Diffusion coefficient of an exclusion process with neighbour-dependent hopping

Each site of an infinite chain is empty (0) or holds a particle (1). Strings of adjacent sites change at these rates:
0100 ⇌ 0010: 1 both ways
0101 ⇌ 0011: 2 both ways
1100 ⇌ 1010: 2 both ways
1101 ⇌ 1011: 1 both ways
In equilibrium the sites are independent, and 0, 1 have probabilities 2/3, 1/3. Particles are conserved, so there is no gap: if nothing else is conserved, hydrodynamics predicts that a wave of small wave number k relaxes at the rate Dk². Bound the Green–Kubo coefficient D.

Bounds are rounded outwards (lower ones down, upper ones up). Percentages come from the printed bounds, and the one after “at least” is rounded down.

The density is 1/3, and the particle number's variance per site is χ = 2/9. By the Varadhan–Spohn formula, Dχ is the infimum of ΣPc(d + δG)². The sum is over the forward moves, of probability P, rate c and particle displacement d, and δG is the change in any weighted count G of local patterns. G = 0 gives Dχ ≤ (8/81) + (4/81)(2) + (4/81)(2) + (2/81) = 26/81, so D ≤ 13/9.

Upper bounds. Let N count a pattern, with * for any site. Scaling one count optimally removes b²/A, where b = ΣPc·d·δG and A = ΣPc·δG². For G = N(1*11) − N(11*1), the flux Pc splits by (d, δG) as (1, −1): 640/6561, (1, 0): 1154/6561, (1, 1): 272/6561, (1, 2): 40/6561. The distinct gains from a pattern of up to 4 sites that contains no 0, alone or less its mirror image:
G | b | A | D ≤
N(1*11) | −16/729 | 184/2187 | 1.419
N(1*11) − N(11*1) | −32/729 | 1072/6561 | 1.392

Lower bounds. Take other reversible rates a, of either sign, on the same moves, such that forward minus backward rates in a window equal h(window less its last site) − h(window less its first). Then ΣPa·δG = 0 for every G, and Cauchy–Schwarz gives Dχ ≥ (ΣPad)²/Σ(Pa²/c).
With each rule padded to 4 sites, take a = 5 for 0100→0010, 6 for 0101→0011, 6 for 1100→1010, 7 for 1101→1011. Then h = 5[*1*] + [*11] − [1*1] + [11*], where brackets test a pattern. So Dχ ≥ (34/27)²/(442/81), and D ≥ 17/13.
With each rule padded to 6 sites, take a = 4 for 001000→000100, 5 for 001001→000101, 5 for 101000→100100, 6 for 101001→100101, 7 for 001010→000110, 5 for 001011→000111, 8 for 101010→100110, 6 for 101011→100111, 7 for 011000→010100, 8 for 011001→010101, 5 for 111000→110100, 6 for 111001→110101, 7 for 011010→010110, 5 for 011011→010111, 5 for 111010→110110, 3 for 111011→110111. Then h = 4[**1**] + [**1*1] + 3[**11*] − 3[**111] − [*1**1] − 2[*1*1*] + 3[*1*11] + 3[*11**] − 3[*111*] − [1**1*] + [1*1**] + 3[11*1*] − 3[111**]. So Dχ ≥ (34/27)²/(3850/729), and D ≥ 1.351.

Optimizing over all patterns, or all such rates, within a window:
sites | independent choices of a | D ≥ | D ≤ | seconds
2 | – | – | 1.445 | <0.01
3 | – | – | 1.445 | <0.01
4 | 2 | 1.307 | 1.3914 | <0.01
5 | – | – | 1.3902 | 0.01
6 | 4 | 1.352 | 1.38951 | 0.03
7 | – | – | 1.38947 | 0.2
8 | 10 | 1.3871 | 1.38946 | 0.7
10 | 32 | 1.38915 | – | 1

So 1.38915 ≤ D ≤ 1.38946, a width of 0.022% of the upper bound. The uncorrelated estimate G = 0 is too high by at least 3.9%. With the same rates at other densities (a on 8 sites, G on 7):
density | bound from G = 0 | D ≥ | D ≤
1/19 | 1.100 | 1.096 | 1.097
1/7 | 1.245 | 1.227 | 1.228
3/5 | 1.480 | 1.413 | 1.417
9/11 | 1.298 | 1.271 | 1.273